Free energy of the spin-½ anisotropic XY ferromagnet in a field on the square lattice at T = 5

The infinite square lattice has a site at each integer (x,y). Bonds join sites that differ by (1,0) or (0,1). Each site has Pauli matrices X, Y, Z, and H is the sum of −2 XᵢXⱼ − YᵢYⱼ over bonds and −3 Zᵢ over sites. Bound f = −T ln tr e^(−H/T) per site.

Bounds are rounded outwards (lower ones down, upper ones up). Gaps and their scale Δ come from the printed numbers, and Δ is rounded up.

Cover the lattice with copies of a tile of N sites. The product of their Gibbs states gives Nf ≤ −T ln tr e^(−H_tile/T) + ⟨cut bonds⟩ (Gibbs–Bogoliubov). For a lower bound, put bonds related by H's symmetries in one class, and divide each coupling in the tile by the share of its class that the tiles keep. H is then the mean of that tiling's symmetric images, and as f is concave in H, Nf is at least the scaled tile's free energy.

The tile 1 = (0,0), 2 = (0,1), repeated by (1,0) and (0,2), has these levels.
even number of ↓: on ↑↑, ↓↓, [−6, −1; −1, 6] gives −√37, √37
odd number of ↓: on ↑↓, ↓↑, [0, −3; −3, 0] gives −3, 3
The trace is e^(1.2166) + e^(3/5) + e^(−3/5) + e^(−1.217) ≈ 6.0427, and the cut bonds average zero, so f ≤ −4.4971. Scaling 1–2 by 4 makes the trace e^(12/5) + e^(1.44222) + e^(−1.4422) + e^(−12/5) ≈ 15.5804, so f ≥ −6.8651.

The tile 1 = (0,−1), 2 = (0,0), 3 = (0,1), repeated by (1,0) and (0,3), has these levels.
even number of ↓: on ↑↑↑, ↑↓↓, ↓↑↓, ↓↓↑, [−9, −1, 0, −1; −1, 3, −3, 0; 0, −3, 3, −3; −1, 0, −3, 3] gives −9.187, −1.118, 3, 7.304
odd number of ↓: on ↑↑↓, ↑↓↑, ↓↑↑, ↓↓↓, [−3, −3, 0, −1; −3, −3, −3, 0; 0, −3, −3, −1; −1, 0, −1, 9] gives −7.304, −3, 1.118, 9.187
With them unrounded, the trace is e^(1.84) + e^(1.46) + e^(3/5) + e^(0.22) + e^(−0.22) + … ≈ 15.402, so f ≤ −4.5574. Scaling 1–2, 2–3 by 3 makes the trace e^(3.2183) + e^(2.506) + e^(1.312) + e^(3/5) + e^(−3/5) + … ≈ 43.72, so f ≥ −6.2964.

The tile 1 = (0,−1), 2 = (1,−1), 3 = (0,0), 4 = (1,0), repeated by (2,0) and (0,2), has these levels.
even number of ↓: the characteristic polynomial has the factor E⁴ − 224E² + 10368, and the levels are −12.596, −8.084, 0 (×4), 8.084, 12.596
odd number of ↓: −6 − 2√10, −6 (×2), 6 − 2√10, −6 + 2√10, 6 (×2), 6 + 2√10
With them unrounded, the trace is e^(2.52) + e^(2.46) + e^(1.62) + 2e^(6/5) + e^(0.06) + … ≈ 42.828, so f ≤ −4.6964. Scaling 1–2, 1–3, 2–4, 3–4 by 2 makes the trace e^(3.842) + e^(3.705) + e^(2.20) + 2e^(6/5) + e^(0.96) + … ≈ 110.674, so f ≥ −5.8833.

These are the bounds from the most compact tiles found, with times that leave out that search.
N | bonds kept | f ≥ | f ≤ | time
2 | 1 of 4 | −6.8651 | −4.4971 | 0.01 s
3 | 2 of 6 | −6.2964 | −4.5574 | <0.01 s
4 | 4 of 8 | −5.8833 | −4.6964 | 0.01 s
6 | 7 of 12 | −5.6863 | −4.7640 | 0.02 s
8 | 10 of 16 | −5.6015 | −4.7978 | 0.05 s
9 | 12 of 18 | −5.5388 | −4.8347 | 0.1 s

Now order the sites by y, then x. Give each a shield, a few earlier sites, and let h be its bonds to earlier sites plus its field. By strong subadditivity, f is at least the mean over sites of ⟨h⟩ − T[S(site and shield) − S(shield)]. Each term alone is at least −T ln λmax(R), where R is e^(−h/T) traced over the site.
(0,0) has the earlier neighbours (−1,0), (0,−1), and R has eigenvalues 2.371, 2.543, 3.104, 3.277. Its shield then grows by (1,−1), (2,−1), (3,−1).
So −5 ln(3.277) gives f ≥ −5.94. The Markov entropy decomposition instead minimizes that mean over density matrices that agree wherever their images under H's symmetries overlap, with shields grown to k sites. Its gap to the best tiling's f ≤ −4.8347 is given relative to Δ = 1.74, the most that the best lower bound lets f lie below −T ln 2.
k | unknown averages | f ≥ | gap/Δ | time
2 | 12 | −5.5355 | 40% | 0.08 s
3 | 37 | −5.2808 | 26% | 0.09 s
4 | 208 | −5.2112 | 22% | 0.5 s
5 | 914 | −5.2000 | 21% | 10 s

These are some uncertified averages in the density matrices that attain those bounds, with a dash where none of them holds the sites.
average | k = 2 | k = 3 | k = 5
⟨XX⟩ on (0,0), (1,0) | 0.555 | 0.501 | 0.465
⟨YY⟩ on (0,0), (1,0) | 0.103 | 0.106 | 0.115
⟨Z⟩ on (0,0) | 0.354 | 0.379 | 0.387
⟨XX⟩ on (0,0), (1,−1) | 0.836 | 0.489 | 0.383
⟨XX⟩ on (−1,0), (1,−1) | – | 0.786 | 0.404

For comparison, the high-temperature series −T ln 2 − (19/2)T⁻¹ + (511/12)T⁻³ is no bound. It is set beside the bounds on f here.
T | k = 4 ≥ | tiles ≤ | series
20 | −14.334 | −14.250 | −14.333
10 | −7.854 | −7.684 | −7.839
5 | −5.212 | −4.834 | −5.025
5/2 | −4.650 | −3.881 | −2.808
5/4 | −4.641 | −3.665 | 13.336